Three charges, L = 1 with even parity: from a local energy fitted at a few configurations to a proof

Particles 1, 2 and 3 move with masses 1, 4 and 2 and charges −1, −1 and 4, and their centre of mass is at rest. The distances of 1 and 2 from 3 are a and b, and from each other u. Throughout, ∇² stands for Σ∇ᵢ²/mᵢ and ∇f·∇g for Σ∇ᵢf·∇ᵢg/mᵢ, summed over the moving particles. E is the lowest level with orbital angular momentum 1 and even parity. In units with ħ = 1, in which the Coulomb energy of unit charges at unit distance is 1,
  H = −∇²/2 + V, with V = −4/a − 4/b + 1/u.
A large variational calculation gives E ≈ −3.58128 (computed), and the continuum for this symmetry starts at −8/3 (the symmetry rules out s orbitals). The task is to prove a lower bound without a basis set.

The configurations are |a − b| ≤ u ≤ a + b. The cosines of the triangle's angles at 1, 2 and 3 are c₁ = (a² + u² − b²)/(2au), c₂ = (b² + u² − a²)/(2bu) and c = (a² + b² − u²)/(2ab). The Cartesian coordinates x₁, y₁, x₂, y₂ are measured from 3. The lowest state with angular momentum 0 about the z axis is unique and has no nodes beyond those that its symmetry forces, so it is χ times a function of a, b and u, where χ = x₁y₂ − y₁x₂. As ∇²χ = 0, ∇²(χf) = χΔf, where Δf = ∇²f + 2∇χ·∇f/χ. Then
  |∇a|² = 3/2, |∇b|² = 3/4, |∇u|² = 5/4, ∇a·∇b = c/2, ∇a·∇u = c₁, ∇b·∇u = c₂/4, Δa = 6/a, Δb = 3/b, Δu = 5/u.

The local energy of φ = χ exp(−S) is
  W = Hφ/φ = V + ΔS/2 − |∇S|²/2.
For any state ψ of this form, integration by parts gives ⟨ψ|H − W|ψ⟩ = ∫|∇ψ − ψ∇φ/φ|²/2 ≥ 0, so E ≥ inf W (Barta's inequality). Here S must be finite inside the region. It may have cusps, but no kink across a surface, which would add a delta function to W. It is easy to choose the coefficients that maximize the lowest W on a sample of configurations, but that proves nothing, since the optimum tends to push W down wherever it is not sampled. So minimize W numerically to find a counterexample, a simple configuration where W is lower, add it to the sample, and optimize again. The coefficients are rounded one at a time, optimizing the rest again. Rounding can lower W a little. The final bound is a round number just below inf W, and its gap to E comes from the printed numbers. Where W can diverge, the constraint is that its leading coefficient is not negative. Limits are for ε → 0⁺.

Take S = αa + βb + γu + δa²/(b + u) + η ln(1 + a + b), for which
  ∂S/∂a = α + η/(1 + a + b) + 2δa/(b + u),
  ∂S/∂b = β + η/(1 + a + b) − δa²/(b + u)²,
  ∂S/∂u = γ − δa²/(b + u)²,
  ΔS = 6α/a + 3β/b + 5γ/u + 6η/(a(1 + a + b)) + 3η/(b(1 + a + b)) − 9η/(4(1 + a + b)²) − ηc/(1 + a + b)² + 15δ/(b + u) − 3δa²/(b(b + u)²) − 5δa²/(u(b + u)²) − 2δac/(b + u)² − 4δac₁/(b + u)² + 4δa²/(b + u)³ + δa²c₂/(b + u)³.
The last two terms of S were picked by scanning about 45 simple ones, with constants sized from the variational wave function. That scan already optimized S over all configurations, and proved E ≥ −4.06 with
  S = 1.39a + 1.98b + 0.35u − 0.69a²/(b + u) + 0.9 ln(1 + a + b).
Here the coefficients are found again from a sample, and the known optimum's gap to E sets how finely to round, and when to stop.

Begin with a sample of typical configurations, drawn at random from the variational wave function and moved to the nearest points of a coarse grid:
  a = 2.5, b = 0.7, u = 2.2 (57° apart as seen from 3): W ≈ −6.86 + 1.2α + 2.14β + 1.14γ − 0.111δ + 0.717η − (0.866α + 0.157β + 0.556γ + 0.963δ + 0.244η)² − (0.592β − 0.21γ − 0.284δ + 0.141η)² − (0.521γ − 0.387δ)²
  a = 0.7, b = 1, u = 0.7 (44° apart as seen from 3): W ≈ −8.29 + 4.29α + 1.5β + 3.57γ + 3.62δ + 1.94η − (0.866α + 0.206β − 0.0118γ + 0.68δ + 0.397η)² − (0.577β + 0.159γ − 0.125δ + 0.214η)² − (0.774γ − 0.131δ)²
  a = 1.2, b = 1.2, u = 2 (113° apart as seen from 3): W ≈ −6.17 + 2.5α + 1.25β + 1.25γ + 1.95δ + 1.02η − (0.866α − 0.112β + 0.481γ + 0.598δ + 0.222η)² − (0.602β + 0.263γ − 0.122δ + 0.177η)² − (0.57γ − 0.0801δ)²
  a = 2.5, b = 1, u = 2.5 (78° apart as seen from 3): W ≈ −5.2 + 1.2α + 1.5β + γ + 0.7571δ + 0.5395η − (0.866α + 0.05774β + 0.5312γ + 0.9367δ + 0.2053η)² − (0.6096β − 0.009295γ − 0.3063δ + 0.1355η)² − (0.5855γ − 0.2987δ)²
  a = 2.2, b = 0.7, u = 2.5 (107° apart as seen from 3): W ≈ −7.132 + 1.364α + 2.143β + γ + 0.8439δ + 0.835η − (0.866α − 0.08623β + 0.5564γ + 0.9686δ + 0.1999η)² − (0.6063β + 0.1911γ − 0.3769δ + 0.1555η)² − (0.5282γ − 0.2496δ)²
  a = 0.7, b = 1.2, u = 1.5 (101° apart as seen from 3): W ≈ −8.38 + 4.29α + 1.25β + 1.67γ + 2.54δ + 1.79η − (0.866α − 0.055β + 0.357γ + 0.429δ + 0.28η)² − (0.61β + 0.214γ − 0.0554δ + 0.21η)² − (0.672γ − 0.0452δ)²

Round 1. The best coefficients for the sample are about η = −4.2, δ = −0.54, γ = 0.2, β = 2.96 and α = 2.65, and the lowest W in it is then −3.54. That is above the computed E, so W must be lower somewhere else.
A counterexample is a = ε, b = ε, u = 2ε (both at 3, in line on opposite sides of 3), where
  εW → 3α + 3β/2 + 5γ/4 + 235δ/108 + 9η/2 − 15/2.
With these coefficients that is −15, so W → −∞. Add it to the sample.

Round 2. The best coefficients for the sample are about η = 0.26, δ = −0.43, γ = 0.27, β = 2.2 and α = 1.23, and the lowest W in it is then −3.66.
A counterexample is a = ε, b = 1/ε + ε, u = 1/ε (particle 1 at 3, particle 2 far away, in line on the same side of 3), where
  εW → 3α − 4.
With these coefficients that is −0.31, so W → −∞. Add it to the sample.

Round 3. The best coefficients for the sample are about η = 0.24, δ = −0.49, γ = 0.23, β = 2.14 and α = 1.34, and the lowest W in it is then −3.67.
A counterexample is a = ε, b = 0.3ε, u = 1.3ε (both at 3, in line on opposite sides of 3), where
  εW → 3α + 5β + 25γ/13 + 29325δ/13312 + 8η − 646/39.
With these coefficients that is −0.56, so W → −∞. Add it to the sample.

Round 4. The best coefficients for the sample are about η = 0.34, δ = −0.51, γ = 0.22, β = 2.1 and α = 1.35, and the lowest W in it is then −3.69.
A counterexample is a = 1/ε, b = ε, u = 1/ε + ε (particle 2 at 3, particle 1 far away, in line on opposite sides of 3), where
  εW → 3β/2 − 3δ/2 − 4.
With these coefficients that is −0.085, so W → −∞. Add it to the sample.

Round 5. The best coefficients for the sample are about η = 0.32, δ = −0.52, γ = 0.23, β = 2.15 and α = 1.34, and the lowest W in it is then −3.70.
A counterexample is a = 0.1, b = 0.03, u = 0.13 (in line on opposite sides of 3), where
  W ≈ −165.64 + 30α + 50β + 19.231γ + 22.029δ + 70.307η − (0.86603α − 0.28868β + 0.57735γ + 0.96977δ + 0.51093η)² − (0.54006β + 0.54006γ − 0.42192δ + 0.47793η)².
With these coefficients that is −5.33. Add it to the sample.

Round 6. The best coefficients for the sample are about η = 0.36, δ = −0.53, γ = 0.23, β = 2.14 and α = 1.34, and the lowest W in it is then −3.70.
A counterexample is a = 0.3, b = 0.1, u = 0.4 (in line on opposite sides of 3), where
  W ≈ −50.833 + 10α + 15β + 6.25γ + 7.95δ + 17.538η − (0.86603α − 0.28868β + 0.57735γ + 0.93531δ + 0.41239η)² − (0.54006β + 0.54006γ − 0.38884δ + 0.38576η)².
With these coefficients that is −4.54. Add it to the sample.

Round 7. The best coefficients for the sample are about η = 0.37, δ = −0.49, γ = 0.21, β = 2.18 and α = 1.34, and the lowest W in it is then −3.72.
A counterexample is a = 2, b = 1/ε + 2, u = 1/ε (particle 2 far away, in line on the same side of 3), where
  W → −3α²/4 − αβ/2 + αγ − 3β²/8 − βγ/4 − 5γ²/8 + 3α/2 − 2.
With these coefficients that is −4.44. Add it to the sample.

Round 8. The best coefficients for the sample are about η = 1.3, δ = −0.73, γ = 0.22, β = 1.94 and α = 1.334, and the lowest W in it is then −3.88.
A counterexample is a = 1, b = 3, u = 2 (in line on the same side of 3), where
  W ≈ −4.83 + 3α + 0.5β + 1.25γ + 1.49δ + 0.635η − (0.866α + 0.289β − 0.577γ + 0.358δ + 0.231η)² − (0.54β + 0.54γ − 0.0432δ + 0.108η)².
With these coefficients that is −4.29. Add it to the sample.

Round 9. The best coefficients for the sample are about η = 0.59, δ = −0.68, γ = 0.33, β = 1.99 and α = 1.334, and the lowest W in it is then −3.94.
A counterexample is a = 1, b = 0.2, u = 1.2 (in line on opposite sides of 3), where
  W ≈ −23.167 + 3α + 7.5β + 2.0833γ + 0.86856δ + 4.6436η − (0.86603α − 0.28868β + 0.57735γ + 1.0899δ + 0.26243η)² − (0.54006β + 0.54006γ − 0.55108δ + 0.24548η)².
With these coefficients that is −4.58. Add it to the sample.

Round 10. The best coefficients for the sample are about η = 0.76, δ = −0.68, γ = 0.36, β = 1.99 and α = 1.34, and the lowest W in it is then −3.95.
A counterexample is a = 2, b = 0.3, u = 2.3 (in line on opposite sides of 3), where
  W ≈ −14.9 + 1.5α + 5β + 1.09γ − 0.444δ + 1.91η − (0.866α − 0.289β + 0.577γ + 1.16δ + 0.175η)² − (0.54β + 0.54γ − 0.639δ + 0.164η)².
With these coefficients that is −4.15. Add it to the sample.

Round 11. The best coefficients for the sample are about η = 0.92, δ = −0.67, γ = 0.39, β = 2 and α = 1.35, and the lowest W in it is then −3.96.
A counterexample is a = 1/ε, b = 2, u = 1/ε + 2 (particle 1 far away, in line on opposite sides of 3), where
  W tends to about −2 + 0.75β − 0.75δ − (0.866α − 0.289β + 0.577γ + 1.44δ)² − (0.54β + 0.54γ − 1.08δ)².
With these coefficients that is −4.08. Add it to the sample.

Round 12. The best coefficients for the sample are about η = 0.82, δ = −0.66, γ = 0.35, β = 2.007 and α = 1.35, and the lowest W in it is then −3.99.
No configuration is much lower now. With S = 1.35a + 2.007b + 0.35u − 0.66a²/(b + u) + 0.82 ln(1 + a + b), the inequality W ≥ −4.1, with its denominators cleared, was verified rigorously for all configurations by Bernstein subdivision. That proves E ≥ −4.1, which leaves a gap of 0.52 to the computed E. This bound is worse than the −4.06 that the scan had already proved. Without rounding, the lowest W in the sample could reach −3.98 (computed). So no coefficients can give more than about that, and the rest of the gap needs more terms.